Ising model on the breathing kagome lattice, with J₁, J₂, W and h

The infinite breathing kagome lattice has sites (0,0), (2,0), (0,2), repeated with periods (5,0) and (0,5), with metric R² = x² + xy + y². Each site has a spin σ = ±1, and H = Σ J σᵢσⱼ + Σ W σᵢσⱼσₖ − Σ h σᵢ, counting each pair once, with couplings labelled by symmetry class. W acts on every image of the equilateral triangle (0,0), (2,0), (0,2) (1/3 per site).

class | R² | example | pairs per site
1 | 4 | (0,0) to (2,0) | 1
2 | 9 | (−3,0) to (0,0) | 1

Bound the ground-state energy per site, E₀, for (J₁, J₂, W, h) = (−3, 1, 1, 2), (4, 1, −1, 10) and (4, −1, 1, 1).

With spatial averages M = ⟨σ⟩, C = ⟨σᵢσⱼ⟩ and T = ⟨σᵢσⱼσₖ⟩, the energy per site is E = J₁C₁ + J₂C₂ + (1/3)WT − hM. An inequality that holds in every state of a small cluster can be averaged over all the cluster's symmetry images. That makes it a linear constraint on these moments in any configuration, periodic or not. Below, a, b, c, … are the values on a cluster's sites, in order, and brackets give the classes of their pairs. Each step adds a constraint that the last optimum violates, and minimizes E again. The steps were picked from a wider search, with the final certificate known.

For (−3, 1, 1, 2), E = −2M − 3C₁ + C₂ + (1/3)T. Term by term, E ≥ −19/3 at the moments (M, C₁, C₂, T) = (1, 1, −1, −1).
On the pair a (−3,0), b (0,0) [in class 2], L₁ = ⟨(1−a)(1−b)⟩ = 1 − 2M + C₂ ≥ 0. It was −2 at the last optimum; now linear programming gives E ≥ −13/3 at (1, 1, 1, −1).
On the equilateral triangle a (0,0), b (2,0), c (0,2), add these lines, whose means follow the arrows:
  −(a + b + c) → −3M
  −(ab + ac + bc) → −3C₁
  3abc → 3T
Over 2³ states the least sum is −3, so L₂ = 1 − M − C₁ + T ≥ 0. It was −2; now E ≥ −4 at (0, 1, −1, 0).
On (0,−3), (−3,0), (0,0) [all pairs in class 2], ⟨(a+b+c)²⟩ = 3 + 6C₂ ≥ 1, as the sum is odd, so L₃ = 1 + 3C₂ ≥ 0. It was −2; now E ≥ −35/9 at (1/3, 1, −1/3, 1/3).
The certificate is E + 35/9 = (5/6)L₁ + (1/3)L₂ + (1/18)L₃ + (8/3)(1 − C₁), in which no term is negative. From above, a search of periodic cells suggests σ = −1 only where x − y ≡ 0, 2, 13 mod 15 (9-site cell). Per cell 0 of 9 and 6 of 9 pairs are antiparallel, which matches the optimum, so E₀ = −35/9.
Relative to the ordering energy (a uniformly random configuration’s energy minus this one’s), 35/9, the gap went 63%, 11%, 2.9%, 0, and dropping one constraint reopens it to 29% (L₁), 11% (L₂) or 2.9% (L₃). For general couplings the multipliers are (3h − W)/6 on L₁, W/3 on L₂, (6J₂ + W − 3h)/18 on L₃ and (−3J₁ − W)/3 on (1 − C₁). Varying h alone, the proof holds for 1/3 ≤ h ≤ 7/3. Above 7/3 the structure is beaten by σ = +1 everywhere, with moments (1, 1, 1, 1).

For (4, 1, −1, 10), E = −10M + 4C₁ + C₂ − (1/3)T. With L₁ to L₃, E ≥ −40/3 at (1, −1, 1, 1).
On (0,0), (2,0) [in class 1], L₄ = ⟨(1−a)(1−b)⟩ = 1 − 2M + C₁ ≥ 0. It was −2; now E ≥ −16/3 at (1, 1, 1, 1).
The certificate is E + 16/3 = L₁ + 4L₄ + (1/3)(1 − T). Take σ = +1 everywhere. Per cell 0 of 3 and 0 of 3 pairs are antiparallel, which matches the optimum, so E₀ = −16/3.
Relative to the ordering energy, 16/3, the gap went 150%, 0, and dropping one constraint reopens it to 25% (L₁) or 150% (L₄). For general couplings the multipliers are J₂ on L₁, J₁ on L₄, h − 2J₁ − 2J₂ on (1 − M) and −W/3 on (1 − T). Varying W alone, the proof holds for W ≤ 0. Above 0 the structure is beaten by σ = −1 only where x ≡ 2 mod 5 (3-site cell), with moments (1/3, −1/3, −1/3, −1).

For (4, −1, 1, 1), E = −M + 4C₁ − C₂ + (1/3)T. With L₁ to L₄, E ≥ −16/3 at (0, −1, 1, −1).
On (0,0), (2,0), (0,2) [all pairs in class 1], (a+b+c)² ≥ 1 gives L₅ = 1 + 3C₁ ≥ 0. It was −2; now E ≥ −3 at (1/3, −1/3, 1, −1).
The certificate is E + 3 = (1/2)L₄ + (7/6)L₅ + (1 − C₂) + (1/3)(1 + T). Take σ = −1 only where x − y ≡ 0 mod 3 (9-site cell). Per cell 6 of 9 and 0 of 9 pairs are antiparallel, which matches the optimum, so E₀ = −3.
Relative to the ordering energy, 3, the gap went 78%, 0, and dropping one constraint reopens it to 15% (L₄) or 78% (L₅). The simpler choice of σ = −1 only where y ≡ 0, 7 mod 10 (6-site cell) has moments (0, −1/3, 1, 0), so the certificate's nonzero terms are L₄ = 2/3 and 1 + T = 1, and it lies (1/2)·(2/3) + (1/3)·1 = 2/3 above the lower bound.

The searches whose results were kept took 0.2 s.